Matching powers in a factorization for a linear rotor in an axial field

(a) A linear rotor has H = L² + V with V = −(5/4) cos θ − (37/4) cos²θ − 6 cos³θ − (9/4) cos⁴θ, in units of its rotational constant. E₀ is its lowest energy with L_z = 1. Choose the factorization so as to cancel as much of V as possible. Does it give E₀ exactly?
(b) As in (a), with V = −(9/4) cos θ − (57/4) cos²θ − 9 cos³θ − (9/4) cos⁴θ.

Bounds are rounded outwards (lower ones down, upper ones up). Gaps and percentages come from the rounded numbers as printed.

(a) Writing ψ = f(θ) sin θ e^(iϕ) turns H into −∇² + V on f, where ∇²f = f″ + 3f′ cot θ, with weight sin³θ, and V gains the constant 2. With c = cos θ ∈ [−1, 1] and the constant 2 included, V = −9c⁴/4 − 6c³ − 37c²/4 − 5c/4 + 2.

For real W(θ), integrating ‖f′ + Wf‖² by parts gives H = A†A + U, with A = d/dθ + W and U = V + div W − W², where div W = W′ + 3W cot θ. As A†A ≥ 0, E₀ ≥ inf U, and a number lies under U if the difference can be written with no negative term. Take W = (ac + b) sin θ, and cancel the coefficients in U of
  c⁴: a² − 9/4 = 0, take a = 3/2
  c³: 2ab − 6 = 3b − 6 = 0, so b = 2

With W = (3c/2 + 2) sin θ,
  div W = 15c²/2 + 8c − 3/2 and W² = −9c⁴/4 − 6c³ − 7c²/4 + 6c + 4
  U = 3c/4 − 7/2
  U + 17/4 = 3c/4 + 3/4 = (3/4)(c + 1) ≥ 0
so E₀ ≥ −17/4 = −4.25, though not with equality, as U isn't constant.

It pays to cancel less. For W = (5c/3 + 9/5) sin θ,
  div W = 25c²/3 + 36c/5 − 5/3 and W² = −25c⁴/9 − 6c³ − 104c²/225 + 6c + 81/25
  U = 19c⁴/36 − 409c²/900 − c/20 − 218/75
  U + 61/20 = 19c⁴/36 − 409c²/900 − c/20 + 43/300 = (19/36)(c² − 1/2)² + (11/150)(c − 15/44)² + 227/79200 ≥ 0
so E₀ ≥ −61/20 = −3.05.

Upper bound. The mean energy of any trial state is at least E₀. Take f = 1 + c, so that f′ = −sin θ. Averaging over the normalized measure, ⟨cⁿ⁺²⟩/⟨cⁿ⟩ = (n + 1)/(n + 5) and odd moments vanish, so ⟨c²⟩ = 1/5, ⟨c⁴⟩ = 3/35 and ⟨c⁶⟩ = 1/21. Then
  norm = ⟨c² + 2c + 1⟩ = 1/5 + 1 = 6/5
  kinetic = ⟨−c² + 1⟩ = −1/5 + 1 = 4/5
  potential = ⟨−9c⁶/4 − 21c⁵/2 − 47c⁴/2 − 103c³/4 − 39c²/4 + 11c/4 + 2⟩ = −3/28 − 141/70 − 39/20 + 2 = −29/14
and E₀ ≤ (4/5 − 29/14)/(6/5) = −89/84 < −1.05.

A more flexible state does better. Take f = 1 + 3c + 3c², so that f′ = (−6c − 3) sin θ. With ⟨c⁸⟩ = 1/33 as well,
  norm = ⟨9c⁴ + 18c³ + 15c² + 6c + 1⟩ = 27/35 + 3 + 1 = 167/35
  kinetic = ⟨−36c⁴ − 36c³ + 27c² + 36c + 9⟩ = −108/35 + 27/5 + 9 = 396/35
  potential = ⟨−81c⁸/4 − 189c⁷/2 − 225c⁶ − 1125c⁵/4 − 363c⁴/2 − 177c³/4 + 53c²/4 + 43c/4 + 2⟩ = −27/44 − 75/7 − 1089/70 + 53/20 + 2 = −17121/770
and E₀ ≤ (396/35 − 17121/770)/(167/35) = −8409/3674 < −2.28.

So −3.05 ≤ E₀ ≤ −2.28, a gap of 4.9% of the height above the bottom of the well (15.8). Numerically (uncertified) E₀ ≈ −2.998. On the same scale the lower bounds −4.25 and −3.05 miss it by 7.9% and 0.33%, and the upper bounds −1.05 and −2.28 by 12% and 4.5%.

(b) With c = cos θ ∈ [−1, 1] and the constant 2 included, V = −9c⁴/4 − 9c³ − 57c²/4 − 9c/4 + 2.

Take W = (ac + b) sin θ, and cancel the coefficients in U of
  c⁴: a² − 9/4 = 0, take a = 3/2
  c³: 2ab − 9 = 3b − 9 = 0, so b = 3

With W = (3c/2 + 3) sin θ,
  div W = 15c²/2 + 12c − 3/2 and W² = −9c⁴/4 − 9c³ − 27c²/4 + 9c + 9
  U = 3c/4 − 17/2
  U + 37/4 = 3c/4 + 3/4 = (3/4)(c + 1) ≥ 0
so E₀ ≥ −37/4 = −9.25, though not with equality, as U isn't constant.

It pays to cancel less. For W = (33c/20 + 14/5) sin θ,
  div W = 33c²/4 + 56c/5 − 33/20 and W² = −1089c⁴/400 − 231c³/25 − 2047c²/400 + 231c/25 + 196/25
  U = 189c⁴/400 + 6c³/25 − 353c²/400 − 29c/100 − 749/100
  U + 8 = (189/400)(c² + 16c/63 − 1)² + (1/60)(c − 3/2)² + 43c²/2800 ≥ 0
so E₀ ≥ −8.

Upper bound. Take f = 1 + 2c, so that f′ = −2 sin θ. Averaging over the normalized measure, ⟨cⁿ⁺²⟩/⟨cⁿ⟩ = (n + 1)/(n + 5) and odd moments vanish, so ⟨c²⟩ = 1/5, ⟨c⁴⟩ = 3/35 and ⟨c⁶⟩ = 1/21. Then
  norm = ⟨4c² + 4c + 1⟩ = 4/5 + 1 = 9/5
  kinetic = ⟨−4c² + 4⟩ = −4/5 + 4 = 16/5
  potential = ⟨−9c⁶ − 45c⁵ − 381c⁴/4 − 75c³ − 61c²/4 + 23c/4 + 2⟩ = −3/7 − 1143/140 − 61/20 + 2 = −135/14
and E₀ ≤ (16/5 − 135/14)/(9/5) = −451/126 < −3.57.

A more flexible state does better. Take f = 1 + 6c + 9c², so that f′ = (−18c − 6) sin θ. With ⟨c⁸⟩ = 1/33 as well,
  norm = ⟨81c⁴ + 108c³ + 54c² + 12c + 1⟩ = 243/35 + 54/5 + 1 = 656/35
  kinetic = ⟨−324c⁴ − 216c³ + 288c² + 216c + 36⟩ = −972/35 + 288/5 + 36 = 2304/35
  potential = ⟨−729c⁸/4 − 972c⁷ − 8991c⁶/4 − 8937c⁵/4 − 3843c⁴/4 − 171c³/2 + 267c²/4 + 87c/4 + 2⟩ = −243/44 − 2997/28 − 1647/20 + 267/20 + 2 = −13826/77
and E₀ ≤ (2304/35 − 13826/77)/(656/35) = −21893/3608 < −6.06.

So −8.00 ≤ E₀ ≤ −6.06, a gap of 9.8% of the height above the bottom of the well (19.8). Numerically (uncertified) E₀ ≈ −7.927. On the same scale the lower bounds −9.25 and −8.00 miss it by 6.7% and 0.37%, and the upper bounds −3.57 and −6.06 by 22% and 9.4%.